Local energies of the cluster–Ising chain in a field

Each site n ∈ ℤ has a spin ½, with Pauli matrices Xₙ, Yₙ, Zₙ, and

H = Σₙ [−ZₙXₙ₊₁Zₙ₊₂ − 2 ZₙZₙ₊₁ − Xₙ].

Bound the ground-state energy per site, e, by Barta's inequality with Jastrow functions.

Bounds are rounded outwards (lower ones down, upper ones and ⟨H⟩ up), but a fraction's decimal after ≈ is rounded to the nearest. Gaps come from the printed bounds.

No off-diagonal element in the z basis is positive. The ground state is then nonnegative, so for any ψ > 0, e is an average of the local energy Hψ/ψ per site over configurations, and at least its minimum.

For ψ = 1 the local energy is −4 on the repeated pattern ↑, 0 on ↑↓ and −1 on ↑↑↑↓, and a search of all patterns finds nothing lower than −4.

For ψ = Πₙ u^((1/2) ZₙZₙ₊₁), lowering Zₙ multiplies ψ by u^(−Zₙ₋₁ − Zₙ₊₁) (with the values before the move).

pattern | local energy | at u = 3/2
↑ | −2 − 2u⁻² | −2.8889
↑↓ | 2 − 2u² | −2.5000
↑↑↓ | 2/3 − (2/3)u² | −0.8333
↑↑↑↓ | −0.5(u⁻² + u²) | −1.3472

Each piece of the local energy depends on at most three consecutive spins, so a configuration is a path through overlapping words, and the lowest is a cycle. The table shows a few, including the lowest from a search of them all, the pattern ↑, so e ≥ −26/9 ≈ −2.8889. In units of 1/18, the pieces that depend on a word's last spin and on none later add up to −52 on ↑↑↑, 36 on ↑↑↓, −45 on ↑↓↑, −36 on ↑↓↓, −36 on ↓↑↑, −45 on ↓↑↓, 36 on ↓↓↑, −52 on ↓↓↓. Each is at least −52.

For ψ = Πₙ u^((1/2) ZₙZₙ₊₁) v^((1/2) ZₙZₙ₊₂), lowering Zₙ multiplies ψ by u^(−Zₙ₋₁ − Zₙ₊₁) v^(−Zₙ₋₂ − Zₙ₊₂).

pattern | local energy | at u = 5/3, v = 5/4
↑ | −2 − 2u⁻²v⁻² | −2.4608
↑↓ | 2 − 2u²v⁻² | −1.5556
↑↑↓ | 2/3 − (2/3)u²v² | −2.2269
↑↑↑↓ | −0.5(u⁻²v² + u²v²) | −2.4514

With words of five spins, the search finds no cycle below the pattern ↑, so e ≥ −2.4608.

A matrix-product state of bond dimension 16 gives e ≤ −2.43201. Each row below optimizes one factor for every product of z components of its type and of even degree. The factors printed above were simplified, so a row of the same type can do better. A gap is the distance to −2.43201 as a fraction of |e| ≈ 2.43201.

products | factors | e ≥ | gap | some lowest patterns | ⟨H⟩ in ψ | time
pairs, distance ≤ 1 | 1 | −2.829 | 16% | ↑, ↑↓ | −1.656 | 0.01 s
pairs, distance ≤ 2 | 2 | −2.450 | 0.74% | ↑, ↑↓, ↑↑↑↓ | −2.010 | 0.01 s
pairs, distance ≤ 3 | 3 | −2.450 | 0.74% | ↑, ↑↓, ↑↑↑↓ | −2.035 | 0.01 s
pairs, distance ≤ 4 | 4 | −2.446 | 0.58% | ↑, ↑↓, ↑↑↓ | −2.008 | 0.02 s
pairs, distance ≤ 5 | 5 | −2.446 | 0.58% | ↑, ↑↓, ↑↑↓ | −2.009 | 0.02 s
pairs, distance ≤ 6 | 6 | −2.446 | 0.58% | ↑, ↑↓, ↑↑↑↑↑↓ | not computed | 0.09 s
degree ≤ 4, distance ≤ 5 | 15 | −2.4336 | 0.065% | ↑, ↑↓, ↑↑↓ | −2.319 | 0.1 s
degree ≤ 4, distance ≤ 6 | 26 | −2.43218 | 0.0070% | ↑, ↑↓, ↑↑↓ | not computed | 0.6 s

So local energies and that state give −2.43218 ≤ e ≤ −2.43201. The lower bound comes from the optimized factors of the row “degree ≤ 4, distance ≤ 6”, by a separate certificate that is not printed. For comparison, locally translation-invariant density matrices on six spins give e ≥ −2.4336 (0.1 s), a gap of 0.00159, which is 9.4 times wider than the 0.00017 of local energies.